Bounds on the pair-binding energy of a seven-site cluster with nine bonds in the attractive Hubbard model

The seven sites have one orbital each, and the nine bonds are 1–2–3–4–5, 6–7, 1–7, 2–4, 2–5 and 2–6. The Hamiltonian is H = −t Σ hᵢⱼ + U Σ nᵢ↑nᵢ↓, where hᵢⱼ = Σσ (c†ᵢσ cⱼσ + h.c.) hops along a bond. Here t = 1 and U = −6, so energies are in units of t.

E(N) is the lowest energy of this finite lattice model with N electrons and any spin. We bound Δ = E(6) + E(4) − 2E(5).

Bounds are rounded outwards (lower ones down, upper ones up). Differences and percentages come from the printed numbers.

The one-electron levels are −2.8951, −1.4142, 0 (twice), 0.6027, 1.4142 and 2.2924, so five free electrons leave an open shell, with one in the two orbitals at 0.

energy | N = 4 | N = 5 | N = 6 | second difference
free electrons | −8.6186 | −8.6186 | −8.6186 | 0.0000
least interaction energy | −12 | −12 | −18 | −6
best determinant found (upper bounds) | −14.454 | −15.909 | −20.507 | −3.143
Lanczos vector (upper bounds) | −15.280 | −16.604 | −21.409 | −3.481

The Lanczos vectors have spins 0, 1/2 and 0. To prove Δ < 0, a lower bound on E(5) must exceed the mean of its neighbours' upper bounds, −18.3445. For each N we minimize ⟨H⟩ over moments for which ⟨A†B⟩ is a positive semidefinite matrix and ⟨A†(Σnᵢ − N)⟩ = 0, averaging over the four permutations of the sites that preserve H, and verify the dual solution in interval arithmetic. For N = 5 every multiplet has a member with total Sᶻ = ½, so that is fixed too. Rung 0 draws A and B from 1, cᵢσ, nᵢ, nᵢ↑nᵢ↓, cᵢ↑cᵢ↓ and the spins Sᵢ, and each later rung adds a family, all together with adjoints, spin-rotated images and i ↔ j.

rung | added | most moments | seconds | E(4) ≥ | E(5) ≥ | E(6) ≥ | Δ ≥ | Δ ≤
0 | – | 165 | 0.2 | −20.619 | −20.619 | −26.619 | −14.030 | 4.549
1 | nᵢ↓cᵢ↑ on the 7 sites | 233 | 0.2 | −15.729 | −17.830 | −22.186 | −4.707 | −1.029
2 | c†ⱼ↓cᵢ↑cᵢ↓ on the 9 bonds | 477 | 0.4 | −15.594 | −17.494 | −22.037 | −4.423 | −1.701
3 | nᵢcⱼ↑ on the 9 bonds | 801 | 0.8 | −15.353 | −17.072 | −21.555 | −3.700 | −2.545
4 | c†c and cc on all 21 pairs (the D, Q and G conditions) | 1293 | 3.1 | −15.327 | −16.958 | −21.508 | −3.627 | −2.773
5 | c†ₖ↓cᵢ↑cᵢ↓ on the 9 pairs i, k two bonds apart | 1607 | 4.8 | −15.311 | −16.920 | −21.486 | −3.589 | −2.849
6 | nᵢcₖ↑ on the 9 pairs i, k two bonds apart | 1864 | 8.7 | −15.303 | −16.886 | −21.460 | −3.555 | −2.917
7 | Sᶻᵢcⱼ↑ + S⁻ᵢcⱼ↓ on the 9 bonds | 2439 | 12 | −15.294 | −16.822 | −21.447 | −3.533 | −3.045

Rung 1 is the first to prove Δ < 0, so no chemical potential makes N = 5 the ground state. Moving one electron between two separate copies that hold 5 each lowers their total energy by 3.045 to 3.533. The last brackets on the three energies are 0.014, 0.218 and 0.038 wide, which makes that on Δ 0.488 wide, or 14% of the trial states' |Δ|.

Rung 7 gives these bounds when it is told less about the sector. With only the mean number fixed, it admits an equal mixture of 4 and 6 electrons, so no list of operators could prove Δ < 0.

rung 7 with | E(4) ≥ | E(5) ≥ | E(6) ≥ | Δ ≥ | Δ ≤
no condition on Sᶻ | −15.294 | −18.378 | −21.447 | −3.533 | 0.067
only ⟨Σnᵢ⟩ = N | −15.294 | −18.401 | −21.450 | −3.536 | 0.113

These are some of the last rung's uncertified moments, with the symmetry-averaged trial states' in brackets.

moment | N = 4 | N = 5 | N = 6
⟨n₁⟩ | 0.437 (0.430) | 0.677 (0.396) | 1.312 (1.415)
⟨n₂⟩ | 0.828 (0.829) | 0.848 (1.117) | 0.738 (0.709)
⟨n₃⟩ | 0.290 (0.283) | 0.603 (0.351) | 0.545 (0.475)
⟨n₄⟩ | 0.649 (0.646) | 0.665 (0.901) | 0.782 (0.798)
⟨n₇⟩ | 1.069 (1.099) | 0.928 (1.487) | 0.766 (0.713)
Σ⟨nᵢ↑nᵢ↓⟩ | 1.545 (1.543) | 1.752 (1.738) | 2.558 (2.554)

Around other electron numbers, rung 7 gives:

N | E(N) ≥ | E(N) ≤ | Δ ≥ | trial Δ | Δ ≤
2 | −8.380 | −8.379 | – | – | –
3 | −10.382 | −10.381 | −2.912 | −2.897 | −2.895
4 | −15.294 | −15.280 | 3.356 | 3.575 | 3.603
5 | −16.822 | −16.604 | −3.533 | −3.481 | −3.045
6 | −21.447 | −21.409 | 3.137 | 3.506 | 3.582
7 | −22.859 | −22.708 | −3.436 | −3.370 | −3.068
8 | −27.405 | −27.377 | 3.383 | 3.608 | 3.664
9 | −28.512 | −28.438 | – | – | –